Choosing N-representability conditions beyond P, Q and G: the valence electrons of BeCl at 2.05 Å

BeCl, with its nuclei 2.05 Å apart along z. We keep 9 electrons in 8 localized ROHF/cc-pVDZ orbitals of the doublet, and freeze the other 12. Filled in the mean field: 1 = σ(Be–Cl), 2 = sp(Cl), 3 = px(Cl), 4 = py(Cl). Half filled: 5 = sp(Be). Empty: 6 = px(Be), 7 = py(Be), 8 = σ*(Be–Cl).

H = Σ h_pq E_pq + ½ Σ (pq|rs)(E_pq E_rs − δ_qr E_ps), where E_pq = a_p†a_q + b_p†b_q, and a and b annihilate up and down electrons. Our bounds are for this finite model, defined by these rounded integrals, with h_pq = h_qp, (pq|rs) = (qp|rs) = (rs|pq) and all others zero. Repulsion integrals under 12 were replaced by their mean field. All energies are in millihartree.
h11 = −4096, h22 = −4214, h33 = −3767, h44 = −3767, h55 = −1979, h66 = −2163, h77 = −2163, h88 = −2672, h12 = −353, h15 = 252, h18 = 494, h25 = −64, h28 = 58, h36 = 296, h47 = 296, h58 = −341
(11|11) = 605, (11|22) = 402, (11|33) = 455, (11|44) = 455, (11|55) = 249, (11|66) = 300, (11|77) = 300, (11|88) = 423, (22|22) = 631, (22|33) = 490, (22|44) = 490, (22|55) = 174, (22|66) = 213, (22|77) = 213, (22|88) = 310, (33|33) = 502, (33|44) = 448, (33|55) = 194, (33|66) = 241, (33|77) = 233, (33|88) = 332, (44|44) = 502, (44|55) = 194, (44|66) = 233, (44|77) = 241, (44|88) = 332, (55|55) = 406, (55|66) = 339, (55|77) = 339, (55|88) = 294, (66|66) = 361, (66|77) = 324, (66|88) = 317, (77|77) = 361, (77|88) = 317, (88|88) = 371
(12|12) = 16, (13|13) = 53, (14|14) = 53, (18|18) = 76, (23|23) = 81, (24|24) = 81, (28|28) = 23, (34|34) = 27, (36|36) = 21, (38|38) = 14, (47|47) = 21, (48|48) = 14, (56|56) = 56, (57|57) = 56, (58|58) = 31, (67|67) = 19, (68|68) = 27, (78|78) = 27
(11|12) = 33, (11|15) = −46, (11|18) = −68, (11|28) = −45, (11|36) = −25, (11|47) = −25, (11|58) = 50, (22|15) = −37, (22|18) = −90, (22|25) = 32, (22|28) = 35, (22|36) = −70, (22|47) = −70, (22|58) = 45, (33|12) = 33, (33|15) = −37, (33|18) = −80, (33|25) = 12, (33|36) = −58, (33|47) = −48, (33|58) = 43, (44|12) = 33, (44|15) = −37, (44|18) = −80, (44|25) = 12, (44|36) = −48, (44|47) = −58, (44|58) = 43, (55|15) = 17, (55|18) = 33, (55|25) = −15, (55|28) = −23, (55|36) = 24, (55|47) = 24, (55|58) = −45, (66|15) = 12, (66|18) = 38, (66|25) = −12, (66|28) = −28, (66|36) = 24, (66|47) = 18, (77|15) = 12, (77|18) = 38, (77|25) = −12, (77|28) = −28, (77|36) = 18, (77|47) = 24, (88|15) = −12, (88|28) = −32, (88|58) = 19
(12|18) = −20, (12|28) = −12, (13|23) = 38, (13|26) = −13, (13|38) = −13, (13|56) = 12, (13|68) = 20, (14|24) = 38, (14|27) = −13, (14|48) = −13, (14|57) = 12, (14|78) = 20, (15|18) = 23, (16|56) = 17, (16|68) = 14, (17|57) = 17, (17|78) = 14, (18|36) = 29, (18|47) = 29, (23|26) = −24, (24|27) = −24, (36|47) = 16, (56|68) = 20, (57|78) = 20

How cheaply can we bound the energy E of the lowest doublet to within 0.15? The variational 2-RDM (two-electron reduced density matrix) lower bound, or bootstrap, is a semidefinite program. Its unknowns are the one- and two-body moments (expectation values), and it minimizes ⟨H⟩ under conditions that the true state meets. The moments that it finds, the minimizer, need not be those of any state. They can be taken real, and averaged over spin rotations and the changes of orbitals' signs that leave H unchanged. For an open shell, averaging over rotations makes the program smaller but the bound weaker. We start with the sum rules ⟨N⟩ = 9, ⟨E_pq N⟩ = 9⟨E_pq⟩ and ⟨S²⟩ = ¾, and with ⟨O†O⟩ ≥ 0 for every O that removes two electrons (the P condition), adds two (Q) or moves one (G). At each step we try further conditions, going on to larger ones, up to a limit, if none gains much. We shortlist them by their results, and from that list keep the cheapest that meets the target, or else the cheapest that gains at least half as much as the best.

For orbital 1, say, α1 = a1†a1, β1 = b1†b1, α1′ = 1 − α1, n1 = E11, m1 = 2 − n1, q1 = n1 − 1, S1 is its spin, and z1, s1 and d1 project on zero, single and double occupation. A configuration lists the number of electrons in each orbital. The upper bound comes from a trial state, here the lowest doublet eigenvector, at −19482.435. Its main configurations, with their weights rounded down, are 22221000 97.9%, 02221002 0.32%, 12121101 0.30%, 12211011 0.30%, 22111110 0.16%, 22121100 0.11%. Numbers are computed in floating point unless they are called proved. Proved bounds are rounded outwards. Unproved energies and gains can be off by 1 in their last digit, as we round them so that they add up. Working uses the printed numbers, an expectation value given without working uses the unrounded moments, and a 0 may be a small number rounded.

Step 1. P, Q and G give −19485.612, which leaves a gap of 3.177. We show a few of the moments, rounded, in units of 10⁻⁴. We mostly pick ones that differ a lot from the trial state's, or that a test below depends on.
moment | meaning | trial state | minimizer
d7 | py(Be) doubly occupied | 17 | 52
s5 | sp(Be) singly occupied | 9962 | 9882
m1n8 | holes in σ(Be–Cl) times electrons in σ*(Be–Cl) | 225 | 289
n6n8 | electrons in px(Be) times electrons in σ*(Be–Cl) | 38 | 131
q5n8 | excess electrons in sp(Be) times electrons in σ*(Be–Cl) | 6 | −114
S4·S7 | spin correlation of py(Cl) and py(Be) | −47 | −54
E85 | an electron from sp(Be) to σ*(Be–Cl) | 95 | 155
Against the trial state, the minimizer changes the terms of H that move no electrons by +8.24. Among the others, it saves most on moving an electron from sp(Be) to σ*(Be–Cl) (−1.39), then an electron from σ(Be–Cl) to sp(Cl) (−1.00), then two electrons from σ(Be–Cl) and sp(Be) to px(Be) (−0.95).

Erdahl's T1 condition is ⟨O†O + OO†⟩ ≥ 0 for any sum O of products of three annihilators. The three-body terms cancel. T2 is like T1, but for products of a creator followed by two annihilators. The negative eigenvalues of the whole T1 matrix, over spin orbitals, add up to −704 in those units, with most weight on products of the orbitals 158 (12%), 138 (6%), 148 (6%) and 356 (5%). Those of T2 add up to −3351, led by 6†18 (4%), 7†18 (4%), 8†18 (3%) and 8†16 (2%).

To find the numbered tests, we scan thousands of simple inequalities at the minimizer, and pick a few that it breaks, favouring short ones with a large estimated gain. For contrast, we sometimes add one that it meets.

(1) This tests the amplitude for moving two electrons from σ(Be–Cl) and sp(Be) to px(Be) with the T2 operators u = a6†a1a8, v = a6†a2a8 and w = b5†b6a8, writing (u,v) for ⟨u†v + vu†⟩.
(u,u) = ⟨α1α6′α8 + α1′α6α8′⟩ = ⟨½ n8 + ¼ m1n6 − ¼ m1n8 − ¼ n6n8 − ⅓ S1·S6 + ⅓ S1·S8 − ⅓ S6·S8⟩ = ½(201) + ¼(111) − ¼(289) − ¼(131) − ⅓(2) + ⅓(−54) − ⅓(−1) ≈ 4.9
(v,v) = ⟨α2α6′α8 + α2′α6α8′⟩ = ⟨½ n8 + ¼ m2n6 − ¼ m2n8 − ¼ n6n8 − ⅓ S2·S6 + ⅓ S2·S8 − ⅓ S6·S8⟩ = ½(201) + ¼(14) − ¼(39) − ¼(131) − ⅓(0) + ⅓(−6) − ⅓(−1) ≈ 60
(w,w) = ⟨β5′β6α8 + β5β6′α8′⟩ = ⟨½ + ½ q5 − ¼ n6 − ¼ n8 − ¼ q5n6 − ¼ q5n8 + ¼ n6n8 − ⅓ S5·S6 + ⅓ S5·S8 − ⅓ S6·S8⟩ = 5000 + ½(−19) − ¼(163) − ¼(201) − ¼(−85) − ¼(−114) + ¼(131) − ⅓(16) + ⅓(−32) − ⅓(−1) ≈ 4966
(u,v) = ⟨−a2†a1α6 + a2†a1α8⟩ = ⟨−⅙ E21n6 + ⅙ E21n8 + ⅙ E61E26 − ⅙ E81E28⟩ = −⅙(32) + ⅙(91) + ⅙(−12) − ⅙(−77) ≈ 20.7
(u,w) = ⟨a6†b6†b5a1⟩ = ⟨½ E61E65⟩ = ½(−576) = −288
(v,w) = ⟨a6†b6†b5a2⟩ = ⟨½ E62E65⟩ = ½(150) = 75
For O = 20u − 6v + w, (O,O) = 400(4.9) + 36(60) + 4966 − 240(20.7) + 40(−288) − 12(75) = −8302, which is impossible. The trial state gives 2785. Mixing in 8302/11087 ≈ 75% of the trial state would repair it, so alone it can close at most that much of the gap.

(2) An odd number of electrons in py(Cl) leaves a net spin. With Y = m4 − 1 and T = S4 + 2 S7, Y + 2Tz is odd, so its square is at least 1, and averaging over rotations gives 3Y² + 4T² ≥ 3.
⟨Y²⟩ = ⟨1 − m4 + 2 z4⟩ = 10000 − 131 + 2(16) = 9901
⟨T²⟩ = ⟨¾ s4 + 3 s7 + 4 S4·S7⟩ = ¾(99) + 3(58) + 4(−54) ≈ 32
⟨3Y² + 4T² − 3⟩ = 3(9901) + 4(32) − 30000 = −169, which is impossible. The trial state gives 16.4.

(3) W = S4·S7 − S5·S7 vanishes unless py(Be) has an unpaired electron. If only orbital 4 has one too, W ≥ −¾, and if only 5 has, W ≥ −¼. If both have, W is 0 in the quartet and ±½√3 in the doublets. So, rounding down, W ≥ −⅞ s7.
⟨⅞ s7 + S4·S7 − S5·S7⟩ = ⅞(58) + (−54) − 16 = −19.25, which is impossible. The trial state gives 4.4.

T2′ extends T2 by letting each of its two squares add its own single annihilators, on any of the same orbitals, to O. Braces limit O to some orbitals. Three sets in braces give the orbitals for each of O's three factors. Doublet or quartet limits O to that spin. We can ask that a few orbitals have a positive reduced density matrix, with only the electron numbers and spins that the other orbitals can complete. Its higher moments are new unknowns, shared with any other condition on those orbitals.
A condition's cost is its number of Lagrange multipliers: one for an equation or inequality, and r(r + 1)/2 for each spin block with r rows, which makes 6304 for P, Q and G. Its least eigenvalue is that of its matrix at the current minimizer, in the moments' units, with a row for each distinct product of operators. Its gain is the rise in the bound when we add it and solve again. A density matrix has a row for each allowed state. Higher moments are chosen to make the least eigenvalue as large as possible, even where kept conditions share them.
To search for good orbitals for a type of condition, we estimate the gains of many choices, solve with up to three of the most promising, and list the best. Other candidates may just take the orbitals of a numbered test. In all we solve with 13 conditions, and list 10.
condition | cost | least eigenvalue | gain
(1) alone | 1 | – | 0.217
density matrix of {4,7} | 15 | −1.7 | 0.043
(2) for every choice of orbitals | 56 | – | 0.093
density matrix of {4,5,7} | 105 | −1.6 | 0.183
T1 on {5}{6,7,8}{1,3,4,5} | 276 | −18 | 0.234
density matrices of {1,5,8}, {3,5,6} and {4,5,7} | 315 | −2.8 | 0.763
(3) for every choice of orbitals | 336 | – | 0.172
quartet T2 on {5,6,7}†{1,4,6,7,8}{3,4,6,7,8} | 1035 | −14 | 0.303
T2′ on {5,6,8}†{6,8}{1,2,8} | 1066 | −23 | 0.293
quartet T2 on {1,2,5,6,8} | 1275 | −25 | 0.477
We keep the density matrices of {1,5,8}, {3,5,6} and {4,5,7}, and the gap falls to 2.414.

Step 2.
moment | meaning | trial state | minimizer
n6 | electrons in px(Be) | 98 | 157
s5 | sp(Be) singly occupied | 9962 | 9886
m1n8 | holes in σ(Be–Cl) times electrons in σ*(Be–Cl) | 225 | 270
n7n8 | electrons in py(Be) times electrons in σ*(Be–Cl) | 38 | 112
E85 | an electron from sp(Be) to σ*(Be–Cl) | 95 | 129

The negative eigenvalues of T1 add up to −345, led by 158 (10%), 138 (6%), 148 (6%) and 356 (5%). Those of T2 add up to −1887, led by 6†18 (4%), 7†18 (4%), 8†18 (3%) and 8†16 (2%).

(4) This tests the amplitude for moving two electrons from σ(Be–Cl) and sp(Be) to py(Be) with the T2 operators u = a7†a1a8, v = a7†a2a8 and w = b5†b7a8.
(u,u) = ⟨α1α7′α8 + α1′α7α8′⟩ = ⟨½ n8 + ¼ m1n7 − ¼ m1n8 − ¼ n7n8 − ⅓ S1·S7 + ⅓ S1·S8 − ⅓ S7·S8⟩ = 9
(v,v) = ⟨α2α7′α8 + α2′α7α8′⟩ = ⟨½ n8 + ¼ m2n7 − ¼ m2n8 − ¼ n7n8 − ⅓ S2·S7 + ⅓ S2·S8 − ⅓ S7·S8⟩ = 63
(w,w) = ⟨β5′β7α8 + β5β7′α8′⟩ = ⟨½ + ½ q5 − ¼ n7 − ¼ n8 − ¼ q5n7 − ¼ q5n8 + ¼ n7n8 − ⅓ S5·S7 + ⅓ S5·S8 − ⅓ S7·S8⟩ = 4954
(u,v) = ⟨−a2†a1α7 + a2†a1α8⟩ = ⟨−⅙ E21n7 + ⅙ E21n8 + ⅙ E71E27 − ⅙ E81E28⟩ = 22
(u,w) = ⟨a7†b7†b5a1⟩ = ⟨½ E71E75⟩ = −249
(v,w) = ⟨a7†b7†b5a2⟩ = ⟨½ E72E75⟩ = 59
For O = 18u − 6v + w, (O,O) = 324(9) + 36(63) + 4954 − 216(22) + 36(−249) − 12(59) = −4286, which is impossible. The trial state gives 2625. So alone it can close at most 4286/6911 ≈ 62% of the gap.

We solve with 24 conditions, and list 12. From a long list like this one we also drop some at random, but never the best of all.
condition | cost | least eigenvalue | gain
(4) alone | 1 | – | 0.064
(4) with any coefficients | 6 | −11 | 0.067
T2′ on {5,7}†{1,8}{7,8} | 274 | −5.8 | 0.009
density matrix of {1,5,7,8} | 944 | −0.30 | 0.322
density matrices of {1,4,5,7} and {1,5,7,8} | 1888 | −0.30 | 0.397
T1 on {1,2,4,5,7,8} | 2695 | −14 | 0.225
quartet T2 on {1,6,7,8}†{1,4,5,6,7,8}{3,4,5,6,7,8} | 3570 | −4.6 | 0.069
T1 on {1,3,4,5,6,7,8} | 6958 | −18 | 0.404
T2′ on {1,5,7,8}†{1,7,8}{1,2,4,5,7,8} | 8436 | −20 | 0.407
quartet T2 on {1,2,5,6,7,8}†{1,3,4,5,6,7,8}{2,3,4,5,6,7,8} | 14196 | −16 | 0.598
all of T1 | 15792 | −25 | 0.704
T2 on {1,3,5,6,7,8}†{1,6,7,8}{1,3,5,6,7,8} | 22098 | −20 | 0.528
We keep the density matrices of {1,4,5,7} and {1,5,7,8}, and the gap falls to 2.017.

Step 3.
moment | meaning | trial state | minimizer
n6 | electrons in px(Be) | 98 | 169
s5 | sp(Be) singly occupied | 9962 | 9895
S6·S7 | spin correlation of px(Be) and py(Be) | 1 | 5
S6·S8 | spin correlation of px(Be) and σ*(Be–Cl) | −1 | 5
E21 | an electron from σ(Be–Cl) to sp(Cl) | 57 | 73

The negative eigenvalues of T2 add up to −1377, led by 6†18 (6%), 8†16 (3%), 8†18 (3%) and 6†16 (2%).

(5) Let T = S3 + S6, the spin of px(Cl) and px(Be), and R = S − T. They must couple to spin ½, so T·S = ½(S² + T² − R²) is 0 if T² = 0, and otherwise has these ranges: T² = ¾, −¼ to ¾; T² = 2, −½ to 1. So T² − T·S ≥ 0.
⟨T·R⟩ = ⟨S1·S3 + S2·S3 + S3·S4 + S3·S5 + S3·S7 + S3·S8 + S1·S6 + S2·S6 + S4·S6 + S5·S6 + S6·S7 + S6·S8⟩ = −1 + 0 + 3 + (−8) + 0 + 3 + 2 + 0 + 0 + 6 + 5 + 5 = 15
With T·S = T² + T·R, ⟨T² − T·S⟩ = ⟨−T·R⟩ = −15, which is impossible. The trial state gives 1.1.

(6) X = q5 + n6 + n7 − m4, the electrons in py(Cl), sp(Be), px(Be) and py(Be) less 3, takes integer values, so X² ≥ X.
⟨X⟩ = ⟨q5 + n6 + n7 − m4⟩ = −44 + 169 + 130 − 104 = 151
⟨X²⟩ = ⟨1 + m4 + n6 + n7 + 2 z4 − s5 + 2 d6 + 2 d7 − 2 m4q5 − 2 m4n6 − 2 m4n7 + 2 q5n6 + 2 q5n7 + 2 n6n7⟩ = 10000 + 104 + 169 + 130 + 2(12) − 9895 + 2(49) + 2(25) − 2(−25) − 2(42) − 2(120) + 2(−108) + 2(−56) + 2(44) = 166
⟨½X(X − 1)⟩ = ½(166) − ½(151) = 7.5, so it holds. The trial state gives 12.7.

We solve with 6 conditions, and list 5.
condition | cost | least eigenvalue | gain
(5) alone | 1 | – | 0.074
(5) for every choice of orbitals | 28 | – | 0.083
density matrices of {1,2,8}, {3,6,8}, {4,6,7} and {4,7,8} | 420 | −0.32 | 0.101
quartet T2 on {1,2,3,5,6,8} | 4095 | −17 | 0.399
quartet T2 | 25200 | −17 | 0.491
We keep quartet T2 on {1,2,3,5,6,8}, and the gap falls to 1.618.

Step 4.
moment | meaning | trial state | minimizer
n6 | electrons in px(Be) | 98 | 146
s5 | sp(Be) singly occupied | 9962 | 9919
m3n6 | holes in px(Cl) times electrons in px(Be) | 91 | 137
q5n6 | excess electrons in sp(Be) times electrons in px(Be) | −20 | −72
E85 | an electron from sp(Be) to σ*(Be–Cl) | 95 | 113
Against the trial state, the minimizer changes the terms of H that move no electrons by +4.75. Among the others, it saves most on moving an electron from sp(Be) to σ*(Be–Cl) (−0.91), then an electron from σ(Be–Cl) to sp(Cl) (−0.73), then two electrons from px(Cl) and py(Cl) to px(Be) and py(Be) (−0.50).

The negative eigenvalues of T1 add up to −144, led by 356 (11%), 366 (9%), 478 (6%) and 368 (6%). Those of T2 add up to −662, led by 8†16 (2%), 6†68 (2%), 6†18 (2%) and 8†18 (2%).

(7) This tests the amplitude for moving an electron from sp(Be) to σ*(Be–Cl) with the T1 operators u = a3a5a6 and v = a3a6a8.
(u,u) = ⟨α3α5α6 + α3′α5′α6′⟩ = ⟨¼ m3 + ¼ n6 − ¼ m3q5 − ¼ m3n6 + ¼ q5n6 + ⅓ S3·S5 + ⅓ S3·S6 + ⅓ S5·S6⟩ = ¼(109) + ¼(146) − ¼(−38) − ¼(137) + ¼(−72) + ⅓(−16) + ⅓(−55) + ⅓(12) ≈ 1.3
(v,v) = ⟨α3α6α8 + α3′α6′α8′⟩ = ⟨½ m3 − ¼ m3n6 − ¼ m3n8 + ¼ n6n8 + ⅓ S3·S6 + ⅓ S3·S8 + ⅓ S6·S8⟩ = ½(109) − ¼(137) − ¼(68) + ¼(87) + ⅓(−55) + ⅓(1) + ⅓(4) ≈ 8.3
(u,v) = ⟨a8†a5α3′ − a8†a5α6⟩ = ⟨⅙ E85m3 − ⅙ E85n6 + ⅙ E83E35 + ⅙ E65E86⟩ = ⅙(35) − ⅙(57) + ⅙(24) + ⅙(−50) = −8
For O = 2u + v, (O,O) = 4(1.3) + 8.3 + 4(−8) = −18.5, which is impossible. The trial state gives 3.9.

condition | cost | least eigenvalue | gain
(7) with any coefficients | 3 | −3.7 | 0.025
density matrices of {1,2,3}, {1,2,4}, {4,6,7} and {4,7,8} | 420 | −0.27 | 0.026
quartet T2 on {1,2,4,7,8}†{1,4,5,7,8}{2,4,5,7,8} | 2850 | −2.2 | 0.042
quartet T2 on {1,2,3,4,5,7,8} | 10878 | −2.5 | 0.061
all of T1 | 15792 | −9.2 | 0.273
quartet T2 | 25200 | −2.9 | 0.092
T2′ on {1,2,3,5,6,8} | 30201 | −22 | 0.440
We keep all of T1, and the gap falls to 1.345.

Step 5.
moment | meaning | trial state | minimizer
m3 | holes in px(Cl) | 80 | 111
n6 | electrons in px(Be) | 98 | 138
s5 | sp(Be) singly occupied | 9962 | 9927
E21 | an electron from σ(Be–Cl) to sp(Cl) | 57 | 67
E85 | an electron from sp(Be) to σ*(Be–Cl) | 95 | 112

The negative eigenvalues of T2 add up to −311, led by 8†18 (4%), 5†15 (3%), 5†58 (3%) and 8†16 (3%).

condition | cost | least eigenvalue | gain
density matrices of {1,2,3}, {1,2,4}, {1,2,5} and {4,7,8} | 420 | −0.10 | 0.010
T2′ on {1,3,5,6,8}†{1,3,6,8}{1,2,3,5,8} | 16513 | −8.2 | 0.140
T2′ on {1,2,3,5,6,8} | 30201 | −13 | 0.274
We keep T2′ on {1,3,5,6,8}†{1,3,6,8}{1,2,3,5,8}, and the gap falls to 1.205.

Step 6.
moment | meaning | trial state | minimizer
n6 | electrons in px(Be) | 98 | 135
q5 | excess electrons in sp(Be) | −6 | −23
s5 | sp(Be) singly occupied | 9962 | 9933
E21 | an electron from σ(Be–Cl) to sp(Cl) | 57 | 66
E85 | an electron from sp(Be) to σ*(Be–Cl) | 95 | 110

The negative eigenvalues of T2 add up to −232, led by 8†18 (5%), 5†15 (4%), 8†17 (3%) and 7†18 (3%).

condition | cost | least eigenvalue | gain
density matrices of {1,2,3}, {1,2,4}, {1,2,5} and {4,7,8} | 420 | −0.13 | 0.018
T2′ on {1,2,4,5,7,8}†{4,5,7,8}{1,4,5,7,8} | 14076 | −8.4 | 0.156
quartet T2 | 25200 | −1.7 | 0.039
T2′ on {1,2,3,5,6,8} | 30201 | −4.7 | 0.134
We keep T2′ on {1,2,4,5,7,8}†{4,5,7,8}{1,4,5,7,8}, and the gap falls to 1.049.

In one more step we solve with 4 conditions, but the one that we would keep narrows the gap by only 9%. We stop without it.

These six additions cost 52679, and fall short of the target. Leaving out each addition in turn would lose 0.003, 0.084, 0.025, 0.041, 0.192 and 0.156. For comparison, P, Q and G would leave 1.980 with all of T1 at a cost of 15792, or 0.248 with all of T2′ at a cost of 164856.

For the member of the multiplet with Sz = S, which S₊ annihilates, instead of the average over rotations, P, Q and G alone would cost 18200 and leave an energy gap of 1.284.

For the conditions that we kept, the Lagrange multipliers write H as a constant plus terms with nonnegative expectation values (a sum-of-squares certificate, too long to print). Rounding them and the trial state, checking in exact arithmetic and rounding the result outwards proves −19483.485 ≤ E ≤ −19482.434.
Evaluating the certificate in the trial state shows where the remaining gap is, rounded so as to add up: 0.040 in P, 0.113 in Q, 0.252 in G, 0.016 in the density matrices of {1,5,8}, {3,5,6} and {4,5,7}, 0.170 in the density matrices of {1,4,5,7} and {1,5,7,8}, 0.054 in quartet T2 on {1,2,3,5,6,8}, 0.071 in all of T1, 0.188 in T2′ on {1,3,5,6,8}†{1,3,6,8}{1,2,3,5,8} and 0.145 in T2′ on {1,2,4,5,7,8}†{4,5,7,8}{1,4,5,7,8}.